Rabi model with a Stark term and a Kerr term: bounds on ⟨σz⟩

A doublet (σz = ±1, σ₊ = σ₋† = |↑⟩⟨↓|) couples to an untruncated oscillator a. In units of a's quantum,
H = a†a + 0.5σz − 0.25σz a†a + 0.2a†²a² + 1.5(a + a†)(σ₊ + σ₋).
Enclose ⟨σz⟩ in the lowest of the states that H connects to |0,↓⟩ (no quanta).

Bounds are rounded outwards (lower ones down, upper ones up), and pivots are rounded down. Widths come from the printed numbers.

aσ₊ annihilates |0,↓⟩, and a†σ₊ and a†σ₋ alternately generate |0,↓⟩, |1,↑⟩, |2,↓⟩, |3,↑⟩, |4,↓⟩, …. In this chain d(n) = ⟨n|H|n⟩ and β(n) = ⟨n−1|H|n⟩², counting sites from 0.
|2j,↓⟩: d(2j) = 2j − 0.5 + 0.25(2j) + 0.2(2j)(2j−1) = 0.8j² + 2.1j − 0.5, β(2j) = 2.25(2j).
|2j+1,↑⟩: d(2j+1) = (2j+1) + 0.5 − 0.25(2j+1) + 0.2(2j+1)(2j) = 0.8j² + 1.9j + 1.25, β(2j+1) = 2.25(2j+1).
Thus d = −0.5, 1.25, 2.4, 3.95, 6.9, 8.25, 13, 14.15, … and β = 0, 2.25, 4.5, 6.75, 9, 11.25, 13.5, 15.75, ….

The lowest state is a trial state for H + εσz, whose lowest level therefore obeys E(ε) ≤ E(0) + ε⟨σz⟩. So E(0) is needed from above, and E(±ε) from below. The state ψ = (200, −188, 139, −77, 31, −11, 3) has Σψ² = 101685 and Σdψ² = −20000 + 44180 + 46370.4 + 23419.55 + 6630.9 + 998.25 + 117 = 101716.1, and the links subtract 2(37600√2.25 + 26132√4.5 + 10703√6.75 + 2387√9 + 341√11.25 + 33√13.5) ≥ 296135, so ⟨H⟩ ≤ (101716.1 − 296135)/101685 ≤ −1.9119. Its own value of σz, (−40000 + 35344 − 19321 + 5929 − 961 + 121 − 9)/101685 ≈ −0.186, is no bound.

For ε = 0.05, d(2j) = 0.8j² + 2.1j − 0.55 and d(2j+1) = 0.8j² + 1.9j + 1.3. For any weight q > 0, a link can lower the energy by at most qψ(n)² + (β/q)ψ(n−1)², by a completed square. So H ≥ diag R, with R(n) = d(n) − q(n) − β(n+1)/q(n+1) and q(0) = 0. The weights q(2j) = 1.5(2j) and q(2j+1) = 1.5(2j+1) give
R(2j) = 0.8j² + 2.1j − 0.55 − 1.5(2j) − 1.5 = 0.8j² − 0.9j − 2.05,
R(2j+1) = 0.8j² + 1.9j + 1.3 − 1.5(2j+1) − 1.5 = 0.8j² − 1.1j − 1.7.
Beyond site 6, R(n) ≥ R(7) = 2.2 ≥ x = −1.922, so there the pivots of H − x, eliminated inwards by p(n) = d(n) − x − β(n+1)/p(n+1), are at least q(n). From q(7) = 10.5, rounding down:
p(6): 14.872 − 15.75/10.5 → 13.372
p(5): 10.222 − 13.5/13.372 → 9.2124
p(4): 8.772 − 11.25/9.2124 → 7.5508
p(3): 5.922 − 9/7.5508 → 4.73
p(2): 4.272 − 6.75/4.73 → 2.8449
p(1): 3.222 − 4.5/2.8449 → 1.6402
p(0): 1.372 − 2.25/1.6402 → 0.0002
All are positive, so E(0.05) ≥ −1.922.

For ε = −0.05, d(2j) = 0.8j² + 2.1j − 0.45 and d(2j+1) = 0.8j² + 1.9j + 1.2. The same q gives R(2j) = 0.8j² − 0.9j − 1.95 and R(2j+1) = 0.8j² − 1.1j − 1.8. Beyond site 6, R(n) ≥ R(7) = 2.1 ≥ x = −1.9036, and from q(7) = 10.5:
p(6): 14.9536 − 15.75/10.5 → 13.4536
p(5): 10.1036 − 13.5/13.4536 → 9.1001
p(4): 8.8536 − 11.25/9.1001 → 7.6173
p(3): 5.8036 − 9/7.6173 → 4.622
p(2): 4.3536 − 6.75/4.622 → 2.8931
p(1): 3.1036 − 4.5/2.8931 → 1.5481
p(0): 1.4536 − 2.25/1.5481 → 0.0002
So E(−0.05) ≥ −1.9036.

Hence ⟨σz⟩ ≥ (−1.922 + 1.9119)/0.05 = −0.202 and ⟨σz⟩ ≤ (−1.9119 + 1.9036)/0.05 = −0.166. With more digits in the energies:
last site kept | ε | lower | upper | width/range of σz
3 | ±0.1 | −0.93 | 0.60 | 0.77
3 | ±0.01 | −7.6 | 7.2 | 7.4
3 | ±0.001 | −74 | 74 | 74
6 | ±0.1 | −0.208 | −0.161 | 0.024
6 | ±0.01 | −0.199 | −0.169 | 0.015
6 | ±0.001 | −0.31 | −0.06 | 0.13
10 | ±0.1 | −0.206 | −0.162 | 0.022
10 | ±0.01 | −0.1864 | −0.1820 | 0.0022
10 | ±0.001 | −0.18445 | −0.18401 | 2.2e-4

The curvature −E″(0) ≈ 0.43 adds about 0.43|ε| to the width at small ε, while errors in the energies are divided by |ε|. From the row with last site 10 and ε = ±0.001, −0.18445 ≤ ⟨σz⟩ ≤ −0.18401.